Magnetization curves of an Ising model on the hexagonal lattice of chains, with J₁, J₂, J₃ and J₄

The infinite hexagonal lattice of chains consists of the integer points (x, y, z), with metric R² = 3x² + 3xy + 3y² + 2z². Each site has a spin σ = ±1, and H = Σ J σᵢσⱼ, counting each pair once, with couplings labelled by symmetry class.

class | R² | example | pairs per site
1 | 2 | (0,0,0) to (0,0,1) | 1
2 | 3 | (0,0,0) to (1,0,0) | 3
3 | 5 | (0,0,0) to (1,0,1) | 6
4 | 8 | (0,0,0) to (0,0,2) | 1

Bound the least energy per site E₀ at each magnetization M from 0 to 1, for (J₁, J₂, J₃, J₄) = (3, 1, 1, 1), (3, 3, 2, 1), (5, 1, 1, −1), (4, 3, 2, 1) and (10, 5, 6, 8).

With spatial averages M = ⟨σ⟩ and C = ⟨σᵢσⱼ⟩, the energy per site is E = J₁C₁ + 3J₂C₂ + 6J₃C₃ + J₄C₄. An inequality that holds in every state of a small cluster can be averaged over all the cluster's symmetry images. That makes it a linear constraint on these moments in any configuration, periodic or not. Below, a, b, c, … are the values on a cluster's sites, in order, and brackets give the classes of their pairs. Coexisting domains of two structures attain the chord between their points (M, E). Kanamori's method proves a chord to be E₀ by writing E minus the chord as a sum of nonnegative terms.

For (3, 1, 1, 1), E = 3C₁ + 3C₂ + 6C₃ + C₄. A search of periodic cells suggests these structures, with moments (M, C₁, C₂, C₃, C₄):
I: σ = −1 only where z ≡ 0 mod 2 (2-site cell); (0, −1, 1, −1, 1); E = −5
II: σ = −1 only where 2x − 2y − z ≡ 0, 2 mod 6 (6-site cell); (1/3, −1/3, 1/3, −1/3, 1/3); E = −5/3
III: σ = −1 only where 2y + z ≡ 0 mod 4 (4-site cell); (1/2, 0, 1/3, 0, 0); E = 1
IV: σ = −1 only where 2x − 2y − z ≡ 0 mod 6 (6-site cell); (2/3, 1/3, 1/3, 1/3, 1/3); E = 13/3
V: σ = +1 everywhere; (1, 1, 1, 1, 1); E = 13

On the pair a (0,0,0), b (1,0,1) [in class 3], L₁ = ⟨(1−a)(1−b)⟩ = 1 − 2M + C₃ ≥ 0.
On the tetrahedron a (0,0,0), b (0,1,0), c (0,0,1), d (1,0,1) [ac in class 1; ab, cd in 2; ad, bc, bd in 3], ⟨(a+b+c+d−1)²⟩ = 5 − 8M + 2C₁ + 4C₂ + 6C₃ ≥ 1, as the sum is odd, so L₂ = 2 − 4M + C₁ + 2C₂ + 3C₃ ≥ 0.
On a (0,0,−1), b (0,0,0), c (1,0,0), d (0,0,1) [ab, bd in 1; bc in 2; ac, cd in 3; ad in 4], ⟨(a+b+c+d−1)²⟩ = 5 − 8M + 4C₁ + 2C₂ + 4C₃ + 2C₄ ≥ 1, so L₃ = 2 − 4M + 2C₁ + C₂ + 2C₃ + C₄ ≥ 0.
Chord I–II is exact, as E − (10M − 5) = L₁ + L₂ + L₃ ≥ 0.
On (0,0,0), (0,0,1) [in class 1], L₄ = ⟨(1−a)(1−b)⟩ = 1 − 2M + C₁ ≥ 0.
On a (0,0,−1), b (0,0,0), c (1,0,0), d (0,1,0), e (0,0,1) [ab, be in 1; bc, bd, cd in 2; ac, ad, ce, de in 3; ae in 4], ⟨(a+b+c+d+e−2)²⟩ = 9 − 20M + 4C₁ + 6C₂ + 8C₃ + 2C₄ ≥ 1, so L₅ = 4 − 10M + 2C₁ + 3C₂ + 4C₃ + C₄ ≥ 0.
Chord II–III is exact, as E − (16M − 7) = 2L₁ + L₄ + L₅ ≥ 0.
On (0,0,0), (0,0,2) [in class 4], L₆ = ⟨(1−a)(1−b)⟩ = 1 − 2M + C₄ ≥ 0.
On a (0,0,0), b (1,0,0), c (0,1,0), d (0,0,1), e (1,0,1), f (0,1,1) [ad, be, cf in 1; ab, ac, bc, de, df, ef in 2; ae, af, bd, bf, cd, ce in 3], ⟨(a+b+c+d+e+f−3)²⟩ = 15 − 36M + 6C₁ + 12C₂ + 12C₃ ≥ 1, so L₇ = 7 − 18M + 3C₁ + 6C₂ + 6C₃ ≥ 0.
Chord III–IV is exact, as E − (20M − 9) = 3L₁ + (3/2)L₄ + L₆ + (1/2)L₇ ≥ 0.
On (0,0,0), (1,0,0) [in class 2], L₈ = ⟨(1−a)(1−b)⟩ = 1 − 2M + C₂ ≥ 0.
Chord IV–V is exact, as E − (26M − 13) = 6L₁ + 3L₄ + L₆ + 3L₈ ≥ 0.

So in a field, with energy E − hM, M = 0 for 0 < h < 10, M = 1/3 for 10 < h < 16, M = 1/2 for 16 < h < 20, M = 2/3 for 20 < h < 26 and M = 1 for h > 26. A linear program at fixed M also bounds E₀, starting from the range that the one-site moment leaves each term alone (Fréchet's inequalities). The table gives its bound at the M of I, II, III and IV as larger clusters are admitted, and the worst gap there, relative to the 5 by which I beats a random arrangement with the same M, which has E = 0.

M | 0 | 1/3 | 1/2 | 2/3 | gap
each term alone (Fréchet) | −13 | −13/3 | 0 | 13/3 | 160%
plus L on ≤ 4 sites | −5 | −5/3 | 0 | 13/3 | 20%
plus L on ≤ 5 sites | −5 | −5/3 | 1 | 13/3 | 0
plus L on ≤ 6 sites | −5 | −5/3 | 1 | 13/3 | 0

For (3, 3, 2, 1), E = 3C₁ + 9C₂ + 12C₃ + C₄. The candidates are:
VI: σ = −1 only where 2x − 2y − z ≡ 0, 1, 2 mod 6 (6-site cell); (0, 1/3, −1/3, −1/3, −1/3); E = −19/3
VII: σ = −1 only where x − y ≡ 0 mod 3 (3-site cell); (1/3, 1, −1/3, −1/3, 1); E = −3
VIII: σ = −1 only where 3x − 3y − z ≡ 0, 1 mod 9 (9-site cell); (5/9, 5/9, 1/9, 1/9, 1/9); E = 37/9
IV: M = 2/3, E = 25/3
V: M = 1, E = 25

On (0,0,0), (0,1,0), (1,0,1) [ab in 2; ac, bc in 3], (a+b+c)² ≥ 1 gives L₉ = 1 + C₂ + 2C₃ ≥ 0.
On (0,0,0), (1,0,0), (0,1,0) [all pairs in class 2], (a+b+c)² ≥ 1 gives L₁₀ = 1 + 3C₂ ≥ 0.
On the tetrahedron a (0,0,−1), b (1,0,0), c (0,1,0), d (0,0,1) [bc in 2; ab, ac, bd, cd in 3; ad in 4], ⟨(a+b+c+d−1)²⟩ = 5 − 8M + 2C₂ + 8C₃ + 2C₄ ≥ 1, so L₁₁ = 2 − 4M + C₂ + 4C₃ + C₄ ≥ 0.
On the sites of L₇, ⟨(a+b+c+d+e+f−1)²⟩ = 7 − 12M + 6C₁ + 12C₂ + 12C₃ ≥ 1, so L₁₂ = 1 − 2M + C₁ + 2C₂ + 2C₃ ≥ 0.
Chord VI–VII is exact, as E − (10M − 19/3) = L₉ + (1/3)L₁₀ + L₁₁ + 3L₁₂ ≥ 0.
On the sites of L₃, ⟨(a−b+c+d−1)²⟩ = 5 − 4M − 4C₁ − 2C₂ + 4C₃ + 2C₄ ≥ 1, so L₁₃ = 2 − 2M − 2C₁ − C₂ + 2C₃ + C₄ ≥ 0.
Chord VII–VIII is exact, as E − (32M − 41/3) = (5/3)L₇ + L₁₃ ≥ 0.
Chord VIII–IV is exact, as E − (38M − 17) = 6L₁ + L₆ + L₇ + 3L₈ ≥ 0.
Chord IV–V is exact, as E − (50M − 25) = 12L₁ + 3L₄ + L₆ + 9L₈ ≥ 0.
So M = 0 for 0 < h < 10, M = 1/3 for 10 < h < 32, M = 5/9 for 32 < h < 38, M = 2/3 for 38 < h < 50 and M = 1 for h > 50. At M = 0 the linear program's bound, with Fréchet's inequalities always kept, drops from −19/3 to −7 without L₉, −7 without L₁₀, −7 without L₁₁ and −25/3 without L₁₂. No other single L matters there.

For (5, 1, 1, −1), E = 5C₁ + 3C₂ + 6C₃ − C₄. The candidates are:
I: M = 0, E = −9
IX: σ = −1 only where 2x − 2y + 3z ≡ 0, 2 mod 6 (6-site cell); (1/3, −1/3, 1/3, −1/3, 1); E = −11/3
X: σ = −1 only where 2x − 2y + 3z ≡ 0 mod 6 (6-site cell); (2/3, 1/3, 1/3, 1/3, 1); E = 11/3
V: M = 1, E = 13

Chord I–IX is exact, as E − (16M − 9) = 3L₁ + (7/2)L₄ + (3/2)L₁₂ + (1 − C₄) ≥ 0.
Chord IX–X is exact, as E − (22M − 11) = 3L₁ + (7/2)L₄ + (1/2)L₇ + (1 − C₄) ≥ 0.
Chord X–V is exact, as E − (28M − 15) = 6L₁ + 5L₄ + 3L₈ + (1 − C₄) ≥ 0.
So M = 0 for 0 < h < 16, M = 1/3 for 16 < h < 22, M = 2/3 for 22 < h < 28 and M = 1 for h > 28.

For (4, 3, 2, 1), E = 4C₁ + 9C₂ + 12C₃ + C₄. The candidates are:
I: M = 0, E = −6
VII: M = 1/3, E = −2
XI: σ = −1 only where 5x − 5y + 3z ≡ 0, 1, 4, 5 mod 15 (15-site cell); (7/15, 1/5, 1/5, −1/15, −1/15); E = 26/15
VIII: M = 5/9, E = 14/3
IV: M = 2/3, E = 26/3
V: M = 1, E = 26

Chord I–VII is exact, as E − (12M − 6) = L₁₁ + 4L₁₂ ≥ 0.
Chord VII–XI is exact, as E − (28M − 34/3) = (4/3)L₇ + L₁₁ ≥ 0.
On a (0,0,0), b (1,0,0), c (0,1,0), d (0,0,1), e (1,0,1), f (0,1,1), g (0,0,2), add these lines, whose means follow the arrows:
  −d − 2g − 3(a + b + c + e + f) → −18M
  be + cf − dg → C₁
  ab + ac + bc + ef → 4C₂
  ae + af + bd + bf + cd + ce + eg + fg → 8C₃
  ag → C₄
Over 2⁷ states the least sum is −8, so L₁₄ = 8 − 18M + C₁ + 4C₂ + 8C₃ + C₄ ≥ 0.
Chord XI–VIII is exact, as E − (33M − 41/3) = L₁ + (1/2)L₆ + (7/6)L₇ + (1/2)L₁₄ ≥ 0.
Chord VIII–IV is exact, as E − (36M − 46/3) = 4L₁ + L₆ + (4/3)L₇ + L₈ ≥ 0.
Chord IV–V is exact, as E − (52M − 26) = 12L₁ + 4L₄ + L₆ + 9L₈ ≥ 0.
So M = 0 for 0 < h < 12, M = 1/3 for 12 < h < 28, M = 7/15 for 28 < h < 33, M = 5/9 for 33 < h < 36, M = 2/3 for 36 < h < 52 and M = 1 for h > 52. At M = 0 the linear program's bound drops from −6 to −7 without L₁₁ and −26/3 without L₁₂. No other single L matters there.

For (10, 5, 6, 8), E = 10C₁ + 15C₂ + 36C₃ + 8C₄. The candidates are:
I: M = 0, E = −23
II: M = 1/3, E = −23/3
XI: M = 7/15, E = 31/15
III: M = 1/2, E = 5
IV: M = 2/3, E = 23
V: M = 1, E = 69

Chord I–II is exact, as E − (46M − 23) = (7/2)L₁ + (13/4)L₃ + (19/4)L₁₁ + (7/2)L₁₂ ≥ 0.
On a (0,0,−1), b (1,0,−1), c (0,1,−1), d (0,0,0), e (1,0,0), f (0,1,0), g (0,0,1), k (1,0,1), l (0,1,1), m (0,0,2), o (1,0,2), p (0,1,2), r (0,0,3), s (1,0,3), t (0,1,3), add:
  −4(a + b + c + r + s + t) − 8(g + k + l) − 10(d + e + f + m + o + p) → −108M
  2(ad + be + cf + mr + os + pt) + dg + ek + fl + gm + ko + lp → 18C₁
  3(de + df + ef + mo + mp + op) + gk + gl + kl → 21C₂
  3(dk + dl + eg + el + fg + fk + go + gp + km + kp + lm + lo) + 2(ae + af + bd + bf + cd + ce + ms + mt + or + ot + pr + ps) → 60C₃
  3(dm + eo + fp) + 2(ag + bk + cl + gr + ks + lt) → 21C₄
Over 2¹⁵ states the least sum is −48, so L₁₅ = 16 − 36M + 6C₁ + 7C₂ + 20C₃ + 7C₄ ≥ 0.
Chord II–XI is exact, as E − (73M − 32) = (17/3)L₁ + (7/6)L₇ + (5/12)L₁₁ + (13/12)L₁₅ ≥ 0.
Chord XI–III is exact, as E − (88M − 39) = 16L₁ + 5L₅ + 3L₆ ≥ 0.
Chord III–IV is exact, as E − (108M − 49) = 21L₁ + (5/2)L₄ + 8L₆ + (5/2)L₇ ≥ 0.
Chord IV–V is exact, as E − (138M − 69) = 36L₁ + 10L₄ + 8L₆ + 15L₈ ≥ 0.
So M = 0 for 0 < h < 46, M = 1/3 for 46 < h < 73, M = 7/15 for 73 < h < 88, M = 1/2 for 88 < h < 108, M = 2/3 for 108 < h < 138 and M = 1 for h > 138. At M = 0 the linear program's bound drops from −23 to −49/2 without L₃ and −26 without L₁₁. No other single L matters there.

The searches whose results were kept took 0.7 s, with candidate clusters and inequalities already listed.